Delsarte–Yudin bounds for 86 particles on the sphere S⁶ with the softened repulsion 1/(r² + 0.4)

N = 86 classical particles lie on the unit sphere in ℝ⁷, and r is the chord between two. The energy E sums 1/(r² + 0.4) over all 3655 pairs, and E₀ is its minimum.

Bounds are rounded outwards (lower ones down, upper ones up). Gaps come from the printed bounds, and shares of the gap are rounded so that they add up.

With t = x·y = 1 − r²/2, a pair has f(t) = 1/(2.4 − 2t). The zonal polynomials of S⁶ are P₁ = t, P₂ = (7t² − 1)/6, P₃ = (3t³ − t)/2, P₄ = (33t⁴ − 18t² + 1)/16, P₅ = (143t⁵ − 110t³ + 15t)/48, P₆ = (143t⁶ − 143t⁴ + 33t² − 1)/32, … By the addition theorem, each structure factor S_k = 1 + (1/43) Σ_pairs P_k(t) is a sum of squares. For h = Σ c_k P_k,
E = 3698 c₀ − 43 h(1) + Σ_pairs (f − h) + 43 Σ_(k≥1) c_k S_k,
so E₀ ≥ 3698 c₀ − 43 h(1) if h ≤ f and c₁, c₂, … ≥ 0.

Where should h touch f? The uniform moments are ⟨t^j⟩ = 0, 1/7, 0, 1/21, 0, 5/231, … If S₁ to S_m vanished, a particle's 85 partners would have Σ t^j = 86⟨t^j⟩ − 1 = −1, 79/7, −1, 65/21, −1, 199/231, … up to j = m. Rule m, the Gauss or Radau quadrature for these sums, puts w partners at each root t of a polynomial. As f's derivatives are nonnegative, its Hermite interpolant there is an h ≤ f. Each has c_k ≥ 0, and proves E₀ ≥ 43 Σ w f. The last column is the rule's own 1 + Σ w P_(m+1)(t), which no real configuration can make negative. All entries are calculated from the unrounded t and w.
m | polynomial | t (w) | f(t) | lower bound | S_(m+1)
1 | 85t + 1 | −0.012 (85) | 0.4126 | 1508 | −13
2 | (t + 1)(49t − 6) | −1 (10.16), 0.122 (74.84) | 0.2273, 0.4640 | 1592.5 | −14
3 | 91t² + 7t − 12 | −0.404 (39.39), 0.327 (45.61) | 0.3118, 0.5725 | 1650.9 | −3.2
4 | (t + 1)(54t² − 5t − 6) | −1 (1.97), −0.290 (45.78), 0.383 (37.25) | 0.2273, 0.3355, 0.6119 | 1659.73 | −2.3
5 | 153t³ + 63t² − 37t − 7 | −0.671 (10.35), −0.162 (43.71), 0.421 (30.94) | 0.2673, 0.3671, 0.6418 | 1662.799 | 1.1
At m = 6 the rule needs w = −10 at t = −1. Rule 5 has S₇ = 3.0, S₈ = 0.86, S₉ = −0.48, S₁₀ = 1.2, S₁₁ = 1.5.

For an explicit h of degree 5, round the nodes to −0.7, −0.7, −0.2, −0.2, 0.4, 0.4 (doubled where h is tangent). Calculated unrounded and shown to 6 decimals, f's divided differences are
order 0: 0.263158, 0.263158, 0.357143, 0.357143, 0.625, 0.625
order 1: 0.138504, 0.18797, 0.255102, 0.446429, 0.78125
order 2: 0.098932, 0.134264, 0.318878, 0.558036
order 3: 0.070665, 0.16783, 0.398597
order 4: 0.088332, 0.209788
order 5: 0.110415
h = 0.263158 + 0.138504(t + 0.7) + 0.098932(t + 0.7)² + 0.070665(t + 0.7)²(t + 0.2) + 0.088332(t + 0.7)²(t + 0.2)² + 0.110415(t + 0.7)²(t + 0.2)²(t − 0.4)
= 0.416378 + 0.344715t + 0.287961t² + 0.270516t³ + 0.242912t⁴ + 0.110415t⁵
= 0.469083 + 0.451616 P₁ + 0.360393 P₂ + 0.236967 P₃ + 0.117776 P₄ + 0.037062 P₅.
Here f − h = (t + 0.7)²(t + 0.2)²(t − 0.4)² f⁽⁶⁾(ξ)/720 ≥ 0, h(1) = 1.672897 and E₀ ≥ 1662.73.

Rule 5 violates S₉ ≥ 0. Linear programs go further, with h ≤ f proved in interval arithmetic.
degree | k > 5 held at S_k ≈ 0 | nearest shells t (w) with w ≥ 0.01, uncertified | lower bound | next S_k ≤ −0.002 (k ≤ 20) | seconds
9 | 9 | −0.388 (10.95), −0.12 (36.66), 0.425 (30.12) | 1662.938 | – | 0.06

The best of 1000 numerical descents has, numerically, 26 kinds of site, with t from −0.945 to 0.638. Its verified energy gives 1662.938 ≤ E₀ ≤ 1663.714. Random positions average 1727.39, so the correlation energy (the amount that the upper bound saves) is 63.68. Relative to the correlation energy, the gap is 245% at degree 1, 112% at 2, 20% at 3, 6.3% at 4, 1.4% at 5 and 1.2% at 9.

Of the remaining gap of 0.776, Σ (f − h) supplies 60.2% (all shares are uncertified, and from unrounded values). Here the trial's pairs are assigned to the relaxed optimum's nearest shell in t:
r | partners, relaxed | partners, trial | share of gap
1.072 | 30.1 | 32.16 | 46.7%
1.497 | 36.7 | 31.16 | 3.6%
1.666 | 11.0 | 15.3 | 0.5%
1.850 | 7.26 | 6.37 | 9.4%
The S_k supply 39.8%. Forbidding P_k at degree 9 adds the last column to the relative gap. A 0 means zero within the solvers' tolerance.
k | c_k | relaxed S_k | trial S_k | share of gap | loss
1 | 0.454 | 0 | 1.7×10⁻⁹ | under 0.1% | 922%
2 | 0.365 | 0 | 0.00020 | 0.4% | 220%
3 | 0.246 | 0 | 0.00070 | 1.0% | 95%
4 | 0.126 | 0 | 0.015 | 10.6% | 17%
5 | 0.0451 | 0 | 0.038 | 9.6% | 4.4%
6 | 0 | 1.3 | 1.7 | 0% | 0
7 | 0 | 2.7 | 2.1 | 0% | 0
8 | 0 | 0.86 | 0.71 | 0% | 0
9 | 0.00742 | 0 | 0.44 | 18.2% | 0.22%

No slack term can exceed the gap, so a ground state has S₁ ≤ 0.776/(43c₁) ≤ 0.040, or |Σx| ≤ 1.9.